An electron in a fourfold-symmetric island with 6 facets

In nm, the crystal is cut out by z ≥ 0, z ≤ 4 and x + y + z ≤ 6, with their images under x → −x, y → −y and x ↔ y. Bound the lowest eigenvalue λ of the continuum −∇² with hard walls, and the confinement energy 38.1λ/m meV for an effective mass of m = 0.067 electron masses.

Bounds are rounded outwards (lower ones down, upper ones up). Gaps, percentages and energies in meV come from the printed bounds.

facet | copies | corners | area | distance from (0, 0, 2) | copies×area/distance
z = 0 | 1 | (0, −6, 0), (6, 0, 0), (0, 6, 0), (−6, 0, 0) | 72 | 2 | 36
z = 4 | 1 | (0, −2, 4), (2, 0, 4), (0, 2, 4), (−2, 0, 4) | 8 | 2 | 4
x + y + z = 6 | 4 | (6, 0, 0), (0, 6, 0), (0, 2, 4), (2, 0, 4) | 16√3 | 4√3/3 | 48

The volume is 48 + 16/3 + 256/3 = 416/3, and a ball of that volume has a lower level (Faber–Krahn), so λ ≥ 0.9572. A trial state that is constant on scaled copies of the surface gives λ ≤ π²Σ(area/distance)/(3×volume) ≈ π²×88.000/(3×138.67), at most 2.088.

The section at height z has the area S = 72 − 24z + 2z² for 0 ≤ z ≤ 4. By Faber–Krahn in the plane it costs at least V = (2.4048255…)²π/S, so the lowest level of −f″ + Vf is a lower bound. With each slab's least V, integrate −f″ + Vf = 1.18f downwards from f(4) = 0:

down to z | largest S | V ≥ | −f′/f
3.75 | 10.13 | 1.79 | 4.05
3.5 | 12.50 | 1.45 | 2.05
3.25 | 15.13 | 1.20 | 1.36
3 | 18.00 | 1.00 | 0.980
2.75 | 21.125 | 0.860 | 0.722
2.5 | 24.50 | 0.741 | 0.517
2.25 | 28.13 | 0.645 | 0.337
2 | 32.00 | 0.567 | 0.168
1.75 | 36.13 | 0.502 | −0.0040
1.5 | 40.50 | 0.448 | −0.190
1.25 | 45.13 | 0.402 | −0.407
1 | 50.00 | 0.363 | −0.686
0.75 | 55.13 | 0.329 | −1.09
0.5 | 60.50 | 0.300 | −1.83
0.25 | 66.13 | 0.274 | −3.85
0 | 72.00 | 0.252 | −226

With no node, λ ≥ 1.18. Among states even under x → −x and y → −y, Liu's Crouzeix–Raviart bound (8660 faces) puts the first two levels above 1.22 and 2.51. Given the second, Lehmann–Goerisch turns each Ritz upper bound into a lower one, here with polynomials on 34 tetrahedra:

degree | functions | lower | upper | gap/upper | time
2 | 38 | 1.30 | 1.42 | 8.5% | 10 ms
3 | 136 | 1.3582 | 1.3618 | 0.26% | 20 ms
4 | 332 | 1.35989 | 1.36036 | 0.035% | 50 ms
6 | 1154 | 1.360143 | 1.360192 | 0.0036% | 0.3 s

With 1.360143 ≤ λ ≤ 1.360192, the energy is 773.454 to 773.483 meV, of which Faber–Krahn proves 70% and the slices 87%. The lowest level that is odd under x → −x lies in [2.3194, 2.3215], by the same method, so it is 545.4 to 546.7 meV higher.